Temple and Lehmann bounds for a hollow exponential well in the s wave

In the continuum in three dimensions, H = −∇² + V(r) (ħ = 1, mass ½), with V(r) = −8r e^(−r). Bound the lowest level E with ℓ = 0, using N-term polynomials in r times r e^(−0.8r) or in r² times r e^(−0.2r²) as reduced radial functions. Errors are relative to the binding energy.

Bounds are rounded outwards (lower ones down, upper ones up), and Temple's parameter ρ is rounded down. Errors and the gap come from the printed numbers.

Temple's bound, E ≥ ⟨H⟩ − σ²/(ρ − ⟨H⟩) with σ² = ⟨H²⟩ − ⟨H⟩², follows from (H − E)(H − ρ) ≥ 0. It needs a ρ above ⟨H⟩ and no higher than the rest of this sector's spectrum. Interval arithmetic shows V ≥ −3.77970021 sech²(0.39r). That Pöschl–Teller potential, a constant plus α²s(s − 1)/sinh²(αr) − α²b(b + 1) sech²(αr) with α = 0.39, s = 1 and b = 4.51, adds −α²(b − s − 2n)² to that constant for n nodes. It therefore has its second level at −(0.39·1.51)² ≈ −0.347, so take ρ = −0.35. For reference, node counting gives −1.676662 < E < −1.676661. The tables give the N-term Ritz upper bound, that state's variance and Temple bound, and Lehmann's lower bound. Brackets give errors from the middle of the node count's interval.

For u = r e^(−0.8r), Hu/u = 1.6/r − 0.64 − 8r e^(−r). ⟨1/r⟩ = 4/5 = 0.8 and ⟨r e^(−r)⟩ = 7680/28561 ≈ 0.26889815, so ⟨H⟩ ≈ −1.51119. The square is 2.56/r² − 2.048/r + 0.4096 − 25.6e^(−r) + 10.24r e^(−r) + 64r²e^(−2r), so ⟨H²⟩ ≈ 3.2768 − 1.6384 + 0.4096 − 5.9660 + 2.7535 + 5.2025 ≈ 4.038 and σ² ≈ 1.754. Temple subtracts 1.754/1.161 ≈ 1.511.
With u normalized and ru added, the matrices of 1, H and H² are S ≈ [[1, 1.875], [1.875, 4.6875]], H ≈ [[−1.51119, −2.90952], [−2.90952, −5.36445]] and G ≈ [[4.03802, 3.58485], [3.58485, 9.53307]]. From the unrounded entries, Ritz's equation is λ² + 1.31196λ − 0.306005 ≈ 0. Lehmann's bound, the best Temple bound in the span, is the root below ρ of det(G − ρH − λ(H − ρS)), here λ² − 13.7963λ − 26.9228 ≈ 0.
N | Ritz | its σ² | its Temple bound | Lehmann
1 | −1.51 (9.9%) | 1.754 | −3.03 (81%) | −3.03 (81%)
2 | −1.51 (9.9%) | 1.452 | −2.77 (65%) | −1.734 (3.4%)
3 | −1.626 (3.0%) | 0.192 | −1.777 (6.0%) | −1.721 (2.6%)
4 | −1.6669 (0.58%) | 0.244 | −1.86 (11%) | −1.720 (2.6%)
6 | −1.6705 (0.37%) | 0.245 | −1.86 (11%) | −1.692 (0.91%)
8 | −1.67585 (0.048%) | 0.00742 | −1.6815 (0.29%) | −1.6787 (0.12%)
At N = 8 (60 ms), the Ritz state's innermost 1% of probability carries 42% of σ², and its outermost 1% carries 18%. The node count's ρ = −0.25 would take Lehmann's bound to −1.67721 (0.033%).

For u = r e^(−0.2r²), Hu/u = 1.2 − 0.16r² − 8r e^(−r). ⟨r²⟩ = 15/4 = 3.75 and ⟨r e^(−r)⟩ ≈ 0.2834284218, so ⟨H⟩ ≈ −1.66742737. The square is 1.44 − 0.384r² + 0.0256r⁴ − 19.2r e^(−r) + 2.56r³e^(−r) + 64r²e^(−2r), so ⟨H²⟩ ≈ 1.4400000 − 1.4400000 + 0.6000000 − 5.4418257 + 2.1720592 + 5.5028102 ≈ 2.8330437 and σ² ≈ 0.0527297. Temple subtracts 0.0527297/1.31743 ≈ 0.04002.
Adding r²u gives S ≈ [[1, 3.75], [3.75, 23.4375]], H ≈ [[−1.66743, −6.03769], [−6.03769, −22.7668]] and G ≈ [[2.83304, 10.2237], [10.2237, 38.327]]. From the unrounded entries, Ritz's equation is λ² + 1.766881λ + 0.1608940 ≈ 0. Lehmann's is λ² + 1.239203λ − 0.7989379 ≈ 0.
N | Ritz | its σ² | its Temple bound | Lehmann
1 | −1.6674 (0.55%) | 0.0527 | −1.708 (1.9%) | −1.708 (1.9%)
2 | −1.6705 (0.37%) | 0.0486 | −1.708 (1.9%) | −1.708 (1.9%)
3 | −1.6723 (0.26%) | 0.0459 | −1.708 (1.9%) | −1.706 (1.7%)
4 | −1.6733 (0.20%) | 0.0401 | −1.704 (1.6%) | −1.700 (1.4%)
6 | −1.6748 (0.11%) | 0.0272 | −1.696 (1.2%) | −1.693 (0.97%)
8 | −1.67575 (0.054%) | 0.0168 | −1.689 (0.74%) | −1.687 (0.62%)
At N = 8 (1.2 s), the Ritz state's innermost 1% of probability carries 50% of σ², and its outermost 1% carries 5%.

With ρ = −0.35, the tables give at best −1.6787 ≤ E ≤ −1.67585, a gap of 0.17%.